Bounds on ground-state correlations in the ionic Hubbard model on the diamond chain with flux π at n = 1

Spin-½ electrons move on an infinite one-dimensional lattice with sites A, B and C in each cell. Each cell's bonds, with the far end's cell offset in brackets, are A–B, A–C, B–A(1), with t = 1; C–A(1), with t = −1. Coordination numbers are 4 for A, and 2 for B and C.

  H = −Σ_bonds t T_ij + Σ_sites [(U/2) q_i² + ε q_i],

with T_ij = Σ_σ (c†_iσ c_jσ + h.c.) and q_i = n_i − 1. Here U = 16; ε = −0.5 on A; ε = 0.5 on B and C. There is n = 1 electron per site, and e is the ground-state energy per site. What can be proved about ⟨q(B0)⟩ and ⟨q(A0)²⟩ and about other local means, in any ground state averaged over the translations and point symmetries of H? Sites are named by position, so B1 is site B of cell 1.

Bounds and proved ranges are rounded outwards (lower ends down, upper ends up). Percentages and ratios come from the printed numbers.

Averaging also over spin rotations changes none of the means bounded here. The state's expectation values (moments) have the given density, and obey four more kinds of constraint. Minimizing and maximizing a mean over all symmetric moments that do so is a semidefinite program, whose dual certifies the range. Symmetries may change signs of c, so within a type a hopping on a bond of opposite t counts with a minus sign.

Positivity: ⟨O†O⟩ ≥ 0 for every O on one bond, and for all linear combinations of the following. Operators are taken from windows: those of radius 0 to 4, counted in bonds, around the site A0 hold 1, 5, 7, 11 and 13 sites. The largest supplies c_i; b_i. That of radius 1 supplies S_i; {n_i, n_i²}; c_i c_i; c†_i c_j; c_i c_j; q_i c_j; S_i c_j; c†_i c_j c_j; S_i S_j; c†_i c_j c_k. Here a pair i, j is a bond; a triple i, j, k is any three connected sites; b_iσ = (2n_i,−σ − 1)c_iσ; S is the spin. Adjoints and all spin components are included. Positivity is also imposed for all O on the sites A0 B0 C0 A1. These involve 685 moments and give e ≥ −0.2236.

Energy: a ground state lies below every trial state. Uncorrelated sites, filled at random so as to minimize just the on-site terms, have energy 0. A Hartree–Fock state (local spins up to 0.49, a net spin of 0.17 per site) gives e ≤ −0.1666. A matrix-product state of bond dimension 16 gives e ≤ −0.2044, with Sᶻ = 1/2 per cell. So the moments' energy is held below −0.2044.

Stationarity: ⟨[H, O]⟩ = 0 for every number-conserving O. A search among O of low degree gave 30 independent equations with no new moments, raising the bound to −0.2191. Examples follow. We write P_ij = c†_i↑ c†_i↓ c_j↓ c_j↑ + h.c., X_ij = Σ_σ (c†_iσ c_jσ + h.c.)(n_i,−σ − ½), Y_ij = Σ_σ (c†_iσ c_jσ + h.c.)(n_i,−σ − n_j,−σ)², S_ij = ½ c†_i σ c_j + h.c. (σ being the Pauli matrices) and R_kij = c†_k↑ c†_k↓ (c_i↓ c_j↑ + c_j↓ c_i↑) + h.c.
O = Σ_σ c†_iσ c_jσ − h.c., with i = B1, j = A1, gives after merging equivalent terms
  −2⟨q(A1)⟩ + 2⟨q(B1)⟩ + ⟨T(A1,B1)⟩ − 16⟨X(A1,B1)⟩ + 16⟨X(B1,A1)⟩ + ⟨T(B0,B1)⟩ − ⟨T(C0,B1)⟩ = 0.
From the best trial state's unrounded means these terms are about −0.01, −0.004, 0.31, −0.15, −0.14, −0.002 and −0.002, which cancel to two decimals. Without stationarity, the moments found at the lowest and highest ⟨q(B0)⟩ make it −1.43 and 1.56.
O = Σ_σ (n_i,−σ − ½) c†_iσ c_jσ − h.c., with i = A1, j = B1, gives after merging equivalent terms
  −1 + 2⟨q(A1)²⟩ − ⟨q(A1) q(B1)⟩ + 4⟨S(A1)·S(B1)⟩ + 2⟨P(A1,B1)⟩ − ⟨X(A1,B1)⟩ + 8⟨Y(A1,B1)⟩ − 0.5⟨q(A1) T(B1,C1)⟩ + 2⟨S(A1)·S(B1,C1)⟩ + ⟨R(A1,B1,C1)⟩ − 0.5⟨q(A1) T(B0,B1)⟩ + 2⟨S(A1)·S(B0,B1)⟩ + ⟨R(A1,B0,B1)⟩ + 0.5⟨q(A1) T(C0,B1)⟩ − 2⟨S(A1)·S(C0,B1)⟩ − ⟨R(A1,C0,B1)⟩ = 0.
Without stationarity, the moments found at the lowest and highest ⟨q(B0)⟩ make it 0.19 and 0.13.
O = Σ_σ (n_i,−σ − ½) c†_iσ c_jσ − h.c., with i = B1, j = A1, gives after merging equivalent terms
  −1 + 2⟨q(B1)²⟩ − ⟨q(A1) q(B1)⟩ + 4⟨S(A1)·S(B1)⟩ + 2⟨P(A1,B1)⟩ + ⟨X(B1,A1)⟩ + 8⟨Y(A1,B1)⟩ + ⟨X(B0,B1)⟩ − ⟨X(C0,B1)⟩ − 0.5⟨q(B1) T(A1,A2)⟩ + 2⟨S(B1)·S(A1,A2)⟩ + ⟨R(B1,A1,A2)⟩ = 0.
From the best trial state's unrounded means these terms are about −1.00, 0.04, 0.01, −1.39, 0.02, −0.01, 2.35, 0.01, 0.01, 0.01, −0.07 and 0.02, which cancel to two decimals. Without stationarity, the moments found at the lowest and highest ⟨q(B0)⟩ make it 0.19 and 0.12.

Stability: the state is a ground state of H − μN for some chemical potential μ, so ⟨O†[H − μN, O]⟩ ≥ 0. This is imposed for linear combinations of one-site operators from the window of radius 1. Since μ is unknown, they have to conserve N. For Hermitian O it is the sum rule ⟨[O, [H, O]]⟩ ≥ 0:
  O = q(B0) gives 2⟨T(A0,B0)⟩ ≥ 0.

The table has the proved ranges as constraints are added, and then as some are weakened again.
constraints | ⟨q(B0)⟩ | ⟨q(A0)²⟩ | seconds
single bonds and energy | −0.1151 to 0.0970 | 0.0016 to 0.2938 | <0.1
positivity and energy | −0.0147 to 0.0094 | 0.0219 to 0.0735 | 7
+ stationarity | −0.0044 to −0.0009 | 0.0359 to 0.0511 | 6
+ stability | −0.0044 to −0.0009 | 0.0359 to 0.0511 | 6
all four, with the mean-field ceiling −0.1666 | −0.0082 to 0.0024 | 0.0272 to 0.0665 | 7
no energy ceiling | −0.3859 to 0.3647 | 0.0000 to 1.0000 | 5
no energy ceiling and no stability | −0.4911 to 0.4931 | 0.0000 to 1.0000 | 6
For ⟨q(B0)⟩, stationarity narrows the range by 85%. With no ceiling it is 214 times as wide, and there stability cuts 24% of the range. For ⟨q(A0)²⟩, stationarity narrows the range by 71%. With no ceiling it is 66 times as wide.

With all constraints, the proved ranges are these, beside uncertified values.
mean | bonds apart | proved range | best trial state | mean field
⟨q(B0)⟩ | 0 | −0.0044 to −0.0009 | −0.0022 | −0.0018
⟨q(A0)⟩ | 0 | 0.0019 to 0.0087 | 0.0045 | 0.0037
⟨q(A0)²⟩ | 0 | 0.0359 to 0.0511 | 0.0377 | 0.0311
⟨q(B0)²⟩ | 0 | 0.0182 to 0.0267 | 0.0194 | 0.0157
⟨T(A0,B0)⟩ | 1 | 0.297 to 0.354 | 0.305 | 0.249
⟨T(B0,B1)⟩ | 2 | −0.063 to 0.058 | −0.002 | −0.002
⟨S(A0)·S(B0)⟩ | 1 | −0.360 to −0.289 | −0.347 | −0.244
⟨S(B0)·S(C0)⟩ | 2 | −0.146 to 0.241 | 0.240 | 0.242
⟨S(B0)·S(B1)⟩ | 2 | −0.146 to 0.246 | 0.204 | 0.242
⟨q(A0) q(B0)⟩ | 1 | −0.0133 to −0.0085 | −0.0093 | −0.0078
⟨q(B0) q(C0)⟩ | 2 | −0.0037 to 0.0029 | −0.0003 | 0.0000
⟨q(B0) q(B1)⟩ | 2 | −0.014 to 0.011 | −0.0001 | −0.00003
⟨P(A0,B0)⟩ | 1 | 0.0085 to 0.0126 | 0.0092 | 0.0077

The sign of the spin correlation is antiferromagnetic for ⟨S(A0)·S(B0)⟩, and left open for ⟨S(B0)·S(C0)⟩ and ⟨S(B0)·S(B1)⟩. The ranges prove, for instance, ⟨q(A0)⟩ > ⟨q(B0)⟩ and ⟨q(A0)²⟩ > ⟨q(B0)²⟩. They exclude the mean-field value of 7 of these means. The energy itself is known to 7.2% of the 0.2044 gained over the uncorrelated sites: −0.2191 ≤ e ≤ −0.2044.